Umbrella motion of difluoroborane

Let x measure the pyramidal distortion at B in difluoroborane (SMILES FBF), as mass-weighted distance from planarity along a relaxed path, in units of 0.64 √u Å. In cm⁻¹, on the whole line,

H = −41.2 d²/dx² + V, V = 5361x² − 284x⁴ + 36x⁶.

V was fitted to CCSD(T)/def2-TZVPP energies for |x| ≤ 1.4 (rms error 0.7 cm⁻¹); the rounded numbers define H. Bound the lowest even and odd levels, E₀ and E₁, and their difference δ. All claims are about this model, not about experiment.

Bounds, including derived ones and any figure marked "at most", are rounded outwards (lower ones down, upper ones up). Widths, ratios and the percentage come from the printed numbers.

V has a single minimum, at x = 0, with harmonic quantum 939.9. A tangent to V as a function of x² is an oscillator that lies under it:

V ≈ −0.62 + 4801.05x² + (0.04 + 36x²)(x² − 3.945)².

Dropping the last term gives E₀ ≥ 444.1, from −0.62 + √(41.2·4801.05). That falls short of the best upper bound below by 5.2% of the zero-point energy, 468.4. The tangent at x² = 3.945 gives E₁ ≥ 1333.6, from −0.62 + 3√(41.2·4801.05).

Bazley and Fox keep part of what was dropped: R² ≥ RPR for any projector P. For that take

V = −3738.112 + 5567.08x² + (119.2 + 36x²)(x² − 5.6)².

Its oscillator has states |n⟩ at −3738.112 + 478.919(2n + 1), and R = x² − 5.6 has ⟨n|R|n⟩ = 0.04301(2n + 1) − 5.6 and ⟨n + 2|R|n⟩ = 0.04301√((n + 1)(n + 2)). The rest of V is 119.2R² + 36(xR)². With P on the first N states of a given parity (in the last square, on x times those), only finitely many levels move. For N = 1, R|0⟩ = −5.557|0⟩ + 0.06083|2⟩ and xR|1⟩ = −1.135|0⟩ − 1.567|2⟩ + 0.0437|4⟩, so the even block is

[468.1, 23.7, −1.8; 23.7, −1254.7, −2.5; −1.8, −2.5, 572.2],

with lowest eigenvalue at least −1256; the first unmoved even level is 2488. The smaller of the two bounds E₀, and is still below the tangent bound. Upper ends in the table are Ritz values in the same N + 2 states.

N | E₀ | E₁ | δ | width/final δ | time
1 | [−1256, 469] | [−303, 1402] | [−772, 2658] | 3.7 | 8 ms
2 | [468.355, 468.368] | [1401.901, 1401.955] | [933.533, 933.600] | 7.2×10⁻⁵ | 7 ms
3 | [468.3677495, 468.3677533] | [1401.954101, 1401.954123] | [933.58634, 933.58638] | 4.3×10⁻⁸ | 8 ms
4 | [468.367753266, 468.367753270] | [1401.95412253, 1401.95412255] | [933.58636, 933.58637] | 1.1×10⁻⁸ | 8 ms

The two brackets separate at N = 2. At N = 2 the lower bound on E₀ is off by at most 0.013 and the upper one by at most 0.00025. The last row also gives E₂ in [2329.3757, 2329.3758] and E₃ in [3250.9107, 3250.9110]. So the fundamental of difluoroborane is 0.9933 times the harmonic one, and the next spacing, in [927.42157, 927.42168], is provably smaller than δ.

With the same V and other masses, and R chosen afresh for each:

change | kinetic coefficient | N | E₀ | δ | lower end/933.58636
D for H throughout | 30.1 | 4 | [400.528, 400.529] | [798.74, 798.75] | 0.856
T for H throughout | 26.2 | 4 | [373.753, 373.754] | [745.48, 745.49] | 0.799

Gaps and ratios use the printed bounds unless stated. Intermediate decimals and uncertified values are each rounded from full precision. The final bounds are the row N = 4, and the worked block is the row N = 1.